A particle in a polyomino of 14 squares with two partitions

A B C ·
D E F G
H I J K
L M N ·

A to N are unit squares. Walls of zero thickness stand between G and K and between L and M. Bound the lowest eigenvalue λ of the continuum −∇² in the lettered region, with ψ = 0 on its walls. How is the kinetic energy shared between the directions?

Bounds, including the ranges in percent, are rounded outwards (lower ones down, upper ones up). Gaps and those ranges come from the printed bounds.

Enlarging the region lowers λ, so the enclosing 4×4 box gives λ ≥ π²(1/16 + 1/16) ≥ 1.233. Rounding it into a disc of the same area 14 also lowers it (Faber–Krahn), so λ ≥ 2.4048²π/14 ≥ 1.297. Along a wall-to-wall chord of length ℓ, the kinetic energy is at least π²/ℓ² per unit probability. Summed over the axis-parallel chords through a point, 1/ℓ² is 1/16 + 1/16 = 1/8 in D, E, F, H, I and J; 1/16 + 1/9 = 25/144 in A, B and C; 1/16 + 1/4 = 5/16 in M and N; 1/16 + 1 = 17/16 in G, K and L. So λ ≥ π²/8 ≥ 1.233.

The inscribed 3×3 rectangle ABCDEFHIJ gives λ ≤ 2π²/9 ≤ 2.194. A better trial state mixes the normalized ground states of two rectangles, each extended by zero: u₁ on ABCDEFHIJ (3×3, level 2.194) and u₂ on BCEFIJMN (2×4, level 3.085). Where they overlap, (∫uᵢuⱼ, ∫∇uᵢ·∇uⱼ) is (0.722, 1.24) for u₁u₂. These are rounded to the safe side, and ψ = 10u₁ + 3u₂ has ∫ψ² ≥ 152.32 and ∫|∇ψ|² ≤ 321.565, so λ ≤ 2.112.

Hersch's method gives each shared edge its own number p, and adds p∫ψ² over that edge to the energy on one side and −p∫ψ² on the other, which changes nothing in total. Each square then separates into intervals with these Robin coefficients at their ends (∞ at walls), and λ is at least the lowest square's level. The table gives each interval's two coefficients and its ground state, with rounded constants and coordinates measured within the square, and adds up the exact levels, each rounded down.

square | x ends: ground state | y ends: ground state | level ≥
A | (∞, −0.67): sin(0.963x) | (−0.74, ∞): sin(0.861(1−y)) | 0.927 + 0.740 = 1.667
B | (0.67, 0.38): cos(0.974x − 0.60) | (−0.75, ∞): sin(0.845(1−y)) | 0.949 + 0.713 = 1.662
C | (−0.38, ∞): sin(1.28(1−x)) | (−0.99, ∞): sin(0.173(1−y)) | 1.645 + 0.029 = 1.674
D | (∞, −0.68): sin(0.949x) | (0.15, 0.74): cos(0.873y − 0.17) | 0.900 + 0.762 = 1.662
E | (0.68, 0.34): cos(0.958x − 0.62) | (0.13, 0.75): cos(0.864y − 0.15) | 0.918 + 0.746 = 1.664
F | (−0.34, 2.88): sin(0.907(1−x) + 0.31) | (0.09, 0.99): cos(0.920y − 0.098) | 0.822 + 0.845 = 1.667
G | (−2.88, ∞): sinh(2.86(1−x)) | (∞, ∞): sin(πy) | −8.187 + 9.869 = 1.682
H | (∞, −0.82): sin(0.722x) | (2.88, −0.15): sin(1.07y + 0.36) | 0.520 + 1.155 = 1.675
I | (0.82, 0.24): cos(0.955x − 0.71) | (1.39, −0.13): sin(0.865y + 0.56) | 0.912 + 0.748 = 1.660
J | (−0.24, 2.88): sin(1.00(1−x) + 0.33) | (1.09, −0.09): cos(0.818y − 0.93) | 1.001 + 0.668 = 1.669
K | (−2.88, ∞): sinh(2.86(1−x)) | (∞, ∞): sin(πy) | −8.187 + 9.869 = 1.682
L | (∞, ∞): sin(πx) | (∞, −2.88): sinh(2.86y) | 9.869 − 8.187 = 1.682
M | (∞, 0.25): sin(1.72x) | (∞, −1.39): sinh(1.12y) | 2.942 − 1.266 = 1.676
N | (−0.25, ∞): sin(1.39(1−x)) | (∞, −1.09): sinh(0.524y) | 1.941 − 0.275 = 1.666

Hence λ ≥ 1.660, set by I. Subdividing tightens this. Each row below uses the optimal p on its grid for the lower bound, and Rayleigh–Ritz with piecewise biquadratic functions for the upper one. Graded parts grow as 1:3:5:… from both ends.

parts per side | numbers p | functions | lower | upper | gap/upper | time
1 | 18 | 37 | 1.666 | 1.820 | 8.5% | 7 ms
2 equal | 92 | 185 | 1.689 | 1.796 | 6.0% | 20 ms
4 equal | 408 | 817 | 1.724 | 1.783 | 3.3% | 50 ms
8 equal | 1712 | 3425 | 1.745 | 1.777 | 1.8% | 0.2 s
8 graded | 1712 | 3425 | 1.759 | 1.772 | 0.73% | 0.2 s
16 graded | 7008 | 14017 | 1.7666 | 1.7708 | 0.24% | 0.8 s

The certificate's 1.660 closes 77% of the gap between Faber–Krahn's 1.297 and the upper bound 1.7708.

Let T be the ground state's kinetic energy along the x axis. Multiplying that term by t is the same as dividing lengths along the axis by √t, and the new level is at most 1.7708 + (t − 1)T.

t | lower | upper | hence
0.25 | 0.9648 | 0.9680 | T ≤ 1.08
0.64 | 1.3989 | 1.4040 | T ≤ 1.04
0.81 | 1.5745 | 1.5803 | T ≤ 1.04
1.21 | 1.9680 | 1.9757 | T ≥ 0.939
1.44 | 2.1850 | 2.1937 | T ≥ 0.941
4 | 4.360 | 4.382 | T ≥ 0.863

With 1.7666 ≤ λ ≤ 1.7708, T is 53% to 59% of λ along x (the best trial state has 55.8%).